The saturation field of the spin-3/2 Heisenberg sawtooth chain with biquadratic exchange

Each cell n ∈ ℤ has spins aₙ and bₙ of length 3/2 (ħ = 1), and

H = H₀ − h Sᶻ_total, with H₀ = Σₙ [aₙ·bₙ + bₙ·aₙ₊₁ + 2 aₙ·aₙ₊₁ − 0.2 [(aₙ·bₙ)² + (bₙ·aₙ₊₁)²] − 0.4 (aₙ·aₙ₊₁)²].

Bracket h_sat, the least h at which the polarized state is a ground state.

Bounds and percentage ranges are rounded outwards (lower ends down, upper ends up). Excesses come from the printed numbers.

The polarized state has ⟨H₀⟩ = 2 × 9/4 + 2 × 9/4 − 2 × 0.2 × 81/16 − 0.4 × 81/16 = 4.95 per cell. A magnon (one spin lowered by a step) of momentum k costs an eigenvalue of h + T, where the Hermitian matrix T has

T_aa = −6.3 + 4.2 cos k, T_bb = −2.1, T_ab = 1.05 (1 + e^(−ik)).

With u = cos k, det(h + T) = h² + 4.2uh − 8.4h − 11.025u + 11.025. This is h(h − 4.2) at k = 0 and (h − 2.1)(h − 10.5) at k = π. Over all k, the largest root in h occurs at k = π. Below it a magnon lowers the energy, so h_sat ≥ h₁ = 10.5, where det(h + T) = 33.075(u + 1).

N magnons that change H₀ by E prove h_sat ≥ −E/N. A site named twice is lowered twice. On Bloch sums of the magnon pairs a₁a₁, a₁a₂, a₁a₃ and a₁a₄ with momentum 0, H₀ changes by [[−18.6, 4.4√3, 0, 0], [4.4√3, −12.8, 4.2, 0], [0, 4.2, −12.6, 4.2], [0, 0, 4.2, −12.6]], with lowest level at most −24.4433, so h_sat ≥ 12.2216, above h₁. Each row below limits the span from the first magnon to the last, in sites ordered a₁, b₁, a₂, …, which cramps the larger N.

N | greatest span | states | momentum | mean span | h_sat ≥ | above h₁?
2 | 48 | 98 | 0 | 0.9 | 12.3191 | yes
3 | 24 | 650 | π | 1.9 | 12.6101 | yes
4 | 12 | 908 | 0 | 6.3 | 12.2927 | yes
5 | 8 | 956 | π | 5.9 | 12.1197 | yes
6 | 6 | 784 | 0 | 5.0 | 11.4705 | yes

The three magnons favour a₁a₁a₁ (39%), a₁a₁a₂ (18%) and a₁a₂a₂ (18%), with the rest spread over other configurations.

From above, H is the sum of the translates of

K = a₁·b₁ + b₁·a₂ + 2 a₁·a₂ − (1/5) [(a₁·b₁)² + (b₁·a₂)²] − (2/5) (a₁·a₂)² − h[(1/2) (aᶻ₁ + aᶻ₂) + bᶻ₁],

whose polarized state lies below all its states with 1, 2, 3 and 4 magnons beyond h ≈ 10.500, 13.518, 13.382 and 8.458 respectively (no larger number needs more than the highest of these), so h_sat ≤ 13.518. Longer runs of sites, and added terms that cancel between translates, give these upper bounds:

best cluster tried of each length | equal shares | best terms added | excess over 12.6101 | time
a₁b₁a₂ | 13.518 | 13.518 | 7.2% | 0.09 s
a₁…b₂ | 14.217 | 13.511 | 7.1% | 0.2 s
a₁…a₃ | 16.881 | 13.163 | 4.4% | 1 s

So 12.6101 ≤ h_sat ≤ 13.163, which exceeds h₁ by 20.0 to 25.4%. The lower bound comes from the row with N = 3 and greatest span 24, and the upper from the row a₁…a₃, by separate certificates that are not printed.

With coupling g on (aₙ·aₙ₊₁)², and 2, 3 and 4 magnons kept within spans of only 32, 16 and 10 sites, which can understate or hide their binding:

g | h₁ | reached at | from 2 to 4 magnons | best upper bound on a₁…a₃
−0.2 | 12.3 | k = π | 12.5262 (N = 2) | 12.8328
−0.6 | 8.7 | k = π | 13.2103 (N = 3) | 13.9015
−0.8 | 6.9 | k = π | 13.8974 (N = 3) | 14.6554
−1.2 | 4.2 | k = 0 | 15.3505 (N = 3) | 16.1900
−1.6 | 4.2 | k = 0 | 16.8438 (N = 3) | 17.7446